Is there a gap in a qubit chain with the moves 0001 ↔ 1000 and 0011 ↔ 1100?

Each site of an infinite chain has the states |0⟩, |1⟩, and H = Σhᵢ, where hᵢ acts on 4 consecutive sites as P₁ + P₂ + P₃, with orthogonal projectors on
P₁: |0001⟩ − 2|1000⟩
P₂: |0011⟩ − 3|1100⟩
P₃: the span of |1011⟩, |1110⟩, |1111⟩
Bound Δ, the infimum of the positive spectrum over all finite defects and domain walls between zero-energy states.

All bounds are rounded outwards (lower ones down, upper ones up). The percentage width comes from the printed bounds, as does the percentage after “at least”, which is rounded down.

The moves conserve the count N(1). Up to period 3, the repeating patterns on which no term acts are 0, 01 and 001.

Upper bounds. H maps a finite defect in such patterns only to other shapes and positions of it, and any positive level among these is at least Δ (z is the Bloch phase per step, tried at ±1). A search of hundreds of defects for low levels gave these examples:
- …001001 1 100100… only hops, in steps of 3. On it 10H = 20 − 3z − 3z⁻¹. At z = 1 this is 7/5.
- …0101 110 0101… and …1010 011 1010… form a closed class, which stays in place. On it 10H = [[29,−3], [−3,11]]. Here the lowest level is (20 − 3√10)/10 ≤ 1.052.
- …000 1 000… only hops, in steps of 3. On it 5H = 5 − 2z − 2z⁻¹. At z = 1 this is 1/5.
- …000 1 1010… reaches more than 1000 shapes. Keeping 3, 10, 40, 200, 1000 of them, always adding the narrowest neighbour (widths up to 4, 6, 9, 14, 18), and minimizing ⟨H²⟩/⟨H⟩, which ignores zero modes, gives Δ ≤ 0.472, 0.244, 0.120, 0.0642, 0.0555.

On 5 sites, h₁+h₂ splits the strings on which it acts into connected classes:
00001 01000 (and 2 more with this spectrum): [[1,−2], [−2,4]]/5, eigenvalues 0, 1
00011 00110 01100 10001 11000: [[3,0,−3,−4,0], [0,1,0,0,−3], [−3,0,9,0,0], [−4,0,0,10,−4], [0,−3,0,−4,17]]/10, characteristic polynomial x(1250x⁴ − 5000x³ + 6375x² − 2750x + 143), eigenvalues 0, 0.0599, 0.872, 1.13, 1.94
01011 (and 6 more with this spectrum): 1
10011 11100: [[1,−3], [−3,19]]/10, characteristic polynomial 10x² − 20x + 1, eigenvalues (10 − 3√10)/10, (10 + 3√10)/10
11110 (and 1 more with this spectrum): 2

On 7 sites, h₁+h₂+h₃+h₄ has these lowest classes:
0000001 0001000 1000000 (and 3 more with this spectrum): [[1,−2,0], [−2,5,−2], [0,−2,4]]/5, eigenvalues 0, 3/5, 7/5
the 9 strings connected to 0000011: eigenvalues 0.000696, 0.0763, 3/5, 0.888, …
the 11 strings connected to 0000111: eigenvalues 0.00951, 0.0643, 0.0787, 0.615, …
the 11 strings connected to 0001011: eigenvalues 0.0441, 0.414, 0.582, 0.893, …
the 13 strings connected to 0001111: eigenvalues 0.0665, 0.570, 0.886, 0.893, …
0010011 0011100 1100100: [[1,−3,0], [−3,20,−3], [0,−3,9]]/10, characteristic polynomial 100x³ − 300x² + 191x − 9, eigenvalues 0.0512, 0.830, 2.12
0011101 1100101: [[11,−3], [−3,9]]/10, characteristic polynomial 10x² − 20x + 9, eigenvalues (10 − √10)/10, (10 + √10)/10
0011111 1100111 1111001: [[21,−3,0], [−3,10,−3], [0,−3,29]]/10, characteristic polynomial 100x³ − 600x² + 1091x − 564, eigenvalues 0.882, 2.17, 2.95
0100111 0111001: [[1,−3], [−3,19]]/10, characteristic polynomial 10x² − 20x + 1, eigenvalues (10 − 3√10)/10, (10 + 3√10)/10
1010011 1011100: [[1,−3], [−3,29]]/10, characteristic polynomial 5x² − 15x + 1, eigenvalues (15 − √205)/10, (15 + √205)/10

Lower bounds. Let εₘ be the least nonzero level of m consecutive terms with open ends. Terms more than 3 apart commute, so their products are ≥ 0, and ‖h‖ ≤ 1. Squaring the block and adding its translates, as Knabe did, then gives Δ ≥ (mεₘ − 3²)/(m − 3), which no length below makes positive. More flexibly, a semidefinite program makes Σᵢⱼhᵢhⱼ/(m − |i − j|) − γΣhᵢ/m + Y⊗1 − 1⊗Y ≥ 0 on the block, where Y acts on the excited states of m − 1 terms, within each class of strings that they connect. Over all translates Y cancels and only distant products are missing, so H² ≥ γH and Δ ≥ γ.
m | largest matrix | εₘ ≥ | in the class of | unknowns in Y | γ | seconds
4 | 13 | 0.000696 | 0000011 | 103 | fails (≈ −0.34) | 0.09
5 | 25 | 0.000719 | 00000011 | 346 | fails (≈ −0.016) | 0.2
6 | 39 | 0.000746 | 000000011 | 1160 | 0.0256 | 2
7 | 65 | 0.000745 | 0000000011 | 3940 | 0.0372 | 23
8 | 119 | 0.000744 | 00000000011 | – | not run | 0.4
9 | 236 | 0.000745 | 000000000011 | – | not run | 0.7

What mattered at m = 6. Each version of that inequality is limited by a worst block state (uncertified), whose products at distance 0, 1, … add up to about the best γ, in units of its energy. With Y = 0 it has ≈0, 7, 10, 7, 36, 40% of its energy on successive terms (averaged over degenerate states), whereas Y forces equal shares.
version | % of its energy in the leading parts of h | products by distance | γ
Y = 0 | P₂: 66, P₃: 34 | 1.000, −0.760, 0.503, −1.267, ≈0, ≈0 | none
no products beyond distance 3 | P₂: 52, P₁: 39, P₃: 9 | 1.000, −0.722, −0.012, −0.371 | none
full | P₂: 52, P₁: 45, P₃: 3 | 1.0000, −0.6679, −0.1756, −0.1767, 0.0412, 0.0046 | 0.0256

So 0.0372 ≤ Δ ≤ 0.0555, a width of 33% of the upper bound. The level ε₉ ≤ 0.000746, with <1, <1, <1, 3, 4, 3, 38, 39, 13% of its energy on successive terms, lies at least 97% below Δ: the ends put it inside the bulk gap.